A sum of squares for the transverse-field Ising model on the complete bipartite graph of 2 + 4 sites

Each site has a spin ½ with Pauli matrices X, Y, Z, and a string is a product of these. Enclose the lowest eigenvalue E₀ of
  (a) H = 3Z₁Z₃ + 3Z₁Z₄ + 3Z₁Z₅ + 3Z₁Z₆ + 3Z₂Z₃ + 3Z₂Z₄ + 3Z₂Z₅ + 3Z₂Z₆ − 4X₁ − 4X₂ − 4X₃ − 4X₄ − 4X₅ − 4X₆
  (b) H = Z₁Z₃ + Z₁Z₄ + Z₁Z₅ + Z₁Z₆ + Z₂Z₃ + Z₂Z₄ + Z₂Z₅ + Z₂Z₆ − X₁ − X₂ − 3X₃ − 3X₄ − 3X₅ − 3X₆

Bounds are rounded outwards (lower ones down, upper ones up). Unless stated otherwise, percentages come from the rounded numbers as printed.

(a) Giving each term its own lowest eigenvalue, E₀ ≥ −48. The aim is to write the energy as a constant plus squares A†A, whose means cannot be negative. H is unchanged by the site permutations (3 4 5 6), (1 2) and (3 4). Average the ground state over the group that these generate, and write ≃ between operators that then have equal means. Then H ≃ 24Z₁Z₃ − 8X₁ − 16X₃. In A†A, two strings with real coefficients leave a cross term only if they commute, and a relative factor i reverses that. Take
  A₁ = 6 − 2Z₁Z₄ − 8X₂ + 4iY₂Z₄ + 3iZ₂Y₆ − 4Z₁Z₂
    A₁†A₁ = 145 − 24Z₁Z₄ − 96X₂ − 48Z₁Z₂ + 80Z₂Z₄ − 48Y₂Y₆ ≃ 145 + 56Z₁Z₃ − 96X₁ − 48Z₁Z₂ − 48Y₁Y₃
  A₂ = 4Z₁ + 6Z₃ + Z₂ − iY₁ − 4iY₃
    A₂†A₂ = 70 + 48Z₁Z₃ + 8Z₁Z₂ − 8X₁ + 12Z₂Z₃ − 48X₃ + 8Y₁Y₃ ≃ 70 + 60Z₁Z₃ + 8Z₁Z₂ − 8X₁ − 48X₃ + 8Y₁Y₃
Let W = A₁†A₁ + 6A₂†A₂, and compare it with the energy term by term:
operator | coefficient in W | in 18H
Z₁Z₃ | 56 + 6·60 = 416 | 432
X₁ | −96 + 6·(−8) = −144 | −144
X₃ | 6·(−48) = −288 | −288
Z₁Z₂ | −48 + 6·8 = 0 | 0
Y₁Y₃ | −48 + 6·8 = 0 | 0
1 | 145 + 6·70 = 565 | 0
So 18H ≃ W − 565 + 16Z₁Z₃. As ⟨W⟩ ≥ 0 and no string's mean exceeds 1 in size, E₀ ≥ (−565 − 16)/18 = −581/18 ≥ −32.2778.

For an upper bound, take these blocks side by side (unnormalized, with Z = 1 on ↑):
  5|↑⟩ + |↓⟩ on site 1, with ⟨X₁⟩ = 5/13, ⟨Z₁⟩ = 12/13
  5|↑⟩ + |↓⟩ on site 2, with ⟨X₂⟩ = 5/13, ⟨Z₂⟩ = 12/13
  |↑⟩ + 3|↓⟩ on site 3, with ⟨X₃⟩ = 3/5, ⟨Z₃⟩ = −4/5
  |↑⟩ + 3|↓⟩ on site 4, with ⟨X₄⟩ = 3/5, ⟨Z₄⟩ = −4/5
  |↑⟩ + 3|↓⟩ on site 5, with ⟨X₅⟩ = 3/5, ⟨Z₅⟩ = −4/5
  |↑⟩ + 3|↓⟩ on site 6, with ⟨X₆⟩ = 3/5, ⟨Z₆⟩ = −4/5
A term's mean is the product of its parts' means in the blocks. This gives ⟨H⟩ = 3·(12/13)·(−4/5) + 3·(12/13)·(−4/5) + 3·(12/13)·(−4/5) + 3·(12/13)·(−4/5) + 3·(12/13)·(−4/5) + 3·(12/13)·(−4/5) + 3·(12/13)·(−4/5) + 3·(12/13)·(−4/5) − 4·(5/13) − 4·(5/13) − 4·(3/5) − 4·(3/5) − 4·(3/5) − 4·(3/5) = −152/5 = −30.4.

Hence −32.2778 ≤ E₀ ≤ −30.4, a gap of 6.2% of the trial energy's depth below the spectrum's mean (at 0). Numerically (uncertified) E₀ ≈ −30.9504, so the lower bound has 71% of the slack. Of the unrounded lower bound's slack in the ground state, in shares rounded to add up, the squares in turn hold 67%, 12%, and the leftover terms 21%.

(b) Term by term, E₀ ≥ −22. Average as before. Then H ≃ 8Z₁Z₃ − 2X₁ − 12X₃. Take
  A₁ = 2 + Z₁Z₆ − 2X₁ − Z₁Z₂
    A₁² = 10 + 4Z₁Z₆ − 8X₁ − 4Z₁Z₂ − 2Z₂Z₆ ≃ 10 + 2Z₁Z₃ − 8X₁ − 4Z₁Z₂
  A₂ = 3Z₁ + 9Z₃ + 2Z₂ − 8iY₃
    A₂†A₂ = 158 + 54Z₁Z₃ + 12Z₁Z₂ + 36Z₂Z₃ − 144X₃ ≃ 158 + 90Z₁Z₃ + 12Z₁Z₂ − 144X₃
Let W = 3A₁² + A₂†A₂:
operator | in W | in 12H
Z₁Z₃ | 3·2 + 90 = 96 | 96
X₁ | 3·(−8) = −24 | −24
X₃ | −144 | −144
Z₁Z₂ | 3·(−4) + 12 = 0 | 0
1 | 3·10 + 158 = 188 | 0
So 12H ≃ W − 188. As ⟨W⟩ ≥ 0, E₀ ≥ −47/3 ≥ −15.6667.

For an upper bound, take these blocks side by side:
  3|↑↑⟩ + 5|↑↓⟩ + |↓↑⟩ + |↓↓⟩ on sites 1 and 4, with ⟨X₁⟩ = 4/9, ⟨Z₁⟩ = ⟨X₄⟩ = 8/9, ⟨Z₄⟩ = ⟨Z₁Z₄⟩ = −4/9
  3|↑↑⟩ + 5|↑↓⟩ + |↓↑⟩ + |↓↓⟩ on sites 2 and 5, with ⟨X₂⟩ = 4/9, ⟨Z₂⟩ = ⟨X₅⟩ = 8/9, ⟨Z₅⟩ = ⟨Z₂Z₅⟩ = −4/9
  |↑⟩ + 2|↓⟩ on site 3, with ⟨X₃⟩ = 4/5, ⟨Z₃⟩ = −3/5
  |↑⟩ + 2|↓⟩ on site 6, with ⟨X₆⟩ = 4/5, ⟨Z₆⟩ = −3/5
This gives ⟨H⟩ = (8/9)·(−3/5) − 4/9 + (8/9)·(−4/9) + (8/9)·(−3/5) + (8/9)·(−3/5) + (8/9)·(−4/9) − 4/9 + (8/9)·(−3/5) − 4/9 − 4/9 − 3·(4/5) − 3·(8/9) − 3·(8/9) − 3·(4/5) = −6008/405 ≤ −14.8345.

Hence −15.6667 ≤ E₀ ≤ −14.8345, a gap of 5.6% of the trial energy's depth below the spectrum's mean (at 0). Numerically E₀ ≈ −15.3152, so the upper bound has 58% of the slack. The squares hold 83%, 17%.